A ±J spin glass on the square bilayer, repeating every 24 sites

The infinite square bilayer consists of the integer points (x, y, z) with z = 0 or 1, with metric R² = x² + y² + z². Spins σ = ±1 have H = −Σ J σσ′, with bonds on the pairs at R² = 1. The couplings have periods (4,0,0) and (0,3,0). A cell's sites are a (0,0,0), b (1,0,0), c (2,0,0), d (3,0,0), e (0,1,0), f (1,1,0), g (2,1,0), h (3,1,0), i (0,2,0), j (1,2,0), k (2,2,0), l (3,2,0), m (0,0,1), n (1,0,1), o (2,0,1), p (3,0,1), q (0,1,1), r (1,1,1), s (2,1,1), t (3,1,1), u (0,2,1), v (1,2,1), w (2,2,1), x (3,2,1). Two letters name a bond, which may cross into the next cell. Unless listed, J = 1.

Sample 1: J = −1 on bn, cd, dp, ef, gs, hl, ij, il, iu, kl, mq, mu, no, nr, os, ow, qt, qu, rs, sw, ux, vw, wx.
Sample 2: J = −1 on ad, ai, cd, dh, eh, ei, eq, gk, iu, kl, kw, mn, mu, nv, rv, uv, vw, wx.
Sample 3: J = −1 on ab, bc, bj, fg, fj, ht, il, kw, qu, rs.
Sample 4: J = −1 on am, bf, cg, ck, dp, gh, gk, hl, ht, il, jk, kw, lx, mu, nr, pt, qr, qu, sw, ux.

Bound each sample's ground-state energy per cell, E₀, over all configurations of the infinite lattice.

Per cell, E = −S + 2W, where S is the sum of the strengths |J|, and W is that sum over the broken (positive) terms. A loop with a negative product of J is frustrated: it must break a bond. If such loops are weighted so that those through each term add to at most its strength, their total weight is at most W. Those tried here repeat no letter, and loops must close in the infinite lattice.

Sample 1 has S = 60. Its shortest candidates have 4 terms (abfe, abji, abnm, adli, adpm, aeqm, bjvn, cdhg, ckwo, dhtp, dlxp, efrq, ehtq, ghts, hlxt, ilxu, jkwv, mnvu, nowv, opts, qrvu, qtxu, rswv), and the best weights give W ≥ 39/4. Allowing up to 6 terms (155 candidates) gives 10.
The certificate puts weight 1 on adpm, bjvn, cdhg, hlxt, opts, qrvu, abfjie, ckgswo, efrnmq, ilkwxu. So E₀ ≥ −60 + 2·10 = −40.
Setting σ = +1 only on a, d, e, i, l, m, n, s, w, and reversing all spins with each step of (4,0,0), breaks ab, ad, dh, eq, kw, lx, nv, qu, st, sw, so W = 10 and E₀ = −40. The shortest loops proved 98% of W. A ground state can break terms with spare strength only at zero density, and here these are ai, bc, dl, eh, fg, jk, mu, no, px, qt, rs, vw.

Sample 2 has S = 60. Its shortest candidates have 4 terms (abji, abnm, adhe, adpm, aeqm, aium, bjvn, cdpo, ckwo, dhtp, efji, efrq, eiuq, fgkj, fjvr, ilxu, klxw, mnrq, mpxu, opxw, stxw), and the best weights give W ≥ 17/2. Breaking bj, co, dh, fj, wx in every cell and am, eq, iu, mn, mp, qr, ux in 1/2 of the cells would pay for these, but gives aehtqm only 1/2 of a break. Allowing up to 6 terms (149 candidates) gives 10.
The certificate puts weight 1 on ckwo, dhtp, stxw, adcghe; 1/2 on abji, bjvn, eiuq, efji, efrq, fjvr, ilxu, mnrq, mpxu, ailxpm, abnvum, mnrvuq. So E₀ ≥ −60 + 2·10 = −40.
Setting σ = +1 only on i, j, k, m, q, v, and reversing all spins with each step of (4,0,0), breaks am, bj, cd, ck, dh, fj, qr, qu, ux, wx, so W = 10 and E₀ = −40. The shortest loops proved 85% of W. Strength is spare on bc, bf, dl, fg, gk, gs, hl, jk, kl, no, op, os, qt, rs, vw.

Sample 3 has S = 60. Its shortest candidates have 4 terms (abfe, abnm, adli, bcon, bjvn, ckwo, dhtp, efji, ehli, ehtq, eiuq, fjvr, ghts, gkws, hlxt, ilxu, jkwv, klxw, nosr, qrvu, qtxu, rswv), and the best weights give W ≥ 23/3. Breaking ht, il, kw, qu in every cell, bn, ef, rs in 2/3 of the cells and ab, fj, jv, no, rv in 1/3 of the cells would pay for these, but gives aefbji only 2/3 of a break. Allowing up to 6 terms (148 candidates) gives 8.
The certificate puts weight 1 on abnm, adli, dhtp, efji, klxw, nosr, qtxu, fgswvr. So E₀ ≥ −60 + 2·8 = −44.
Setting σ = +1 only on b, f breaks bn, ef, fr, ht, il, kw, qu, rs, so W = 8 and E₀ = −44. The shortest loops proved 96% of W.

Sample 4 has S = 60. Its shortest candidates have 4 terms (abfe, abnm, adli, aeqm, cdlk, cdpo, cgso, dhtp, efrq, ehtq, eiuq, ghlk, gkws, hlxt, ilxu, mnvu, mptq, nosr, opts, rswv, stxw), and the best weights give W ≥ 9. Breaking bf, cd, eq, hl, il, mn, os, pt, sw in every cell would pay for these, but gives abcgfe no break. Allowing up to 6 terms (149 candidates) gives 10.
The certificate puts weight 1 on cdpo, mnvu; 1/2 on abfe, adli, eiuq, gkws, ghlk, hlxt, ilxu, mptq, nosr, stxw, aefbji, abnrqm, adhtpm, cghdlk, cgsowk, eijvrq. So E₀ ≥ −60 + 2·10 = −40.
Setting σ = +1 only on d, h, k, l, m, q, and reversing all spins with each step of (4,0,0), breaks bf, cd, cg, eq, hl, il, mn, nr, pt, sw, so W = 10 and E₀ = −40. The shortest loops proved 90% of W. Strength is spare on bc, bj, bn, eh, fg, fj, fr, jk, jv, no, ow, px, qt, qu, rs, rv, st, ux, vw, wx.

All this took 2 s.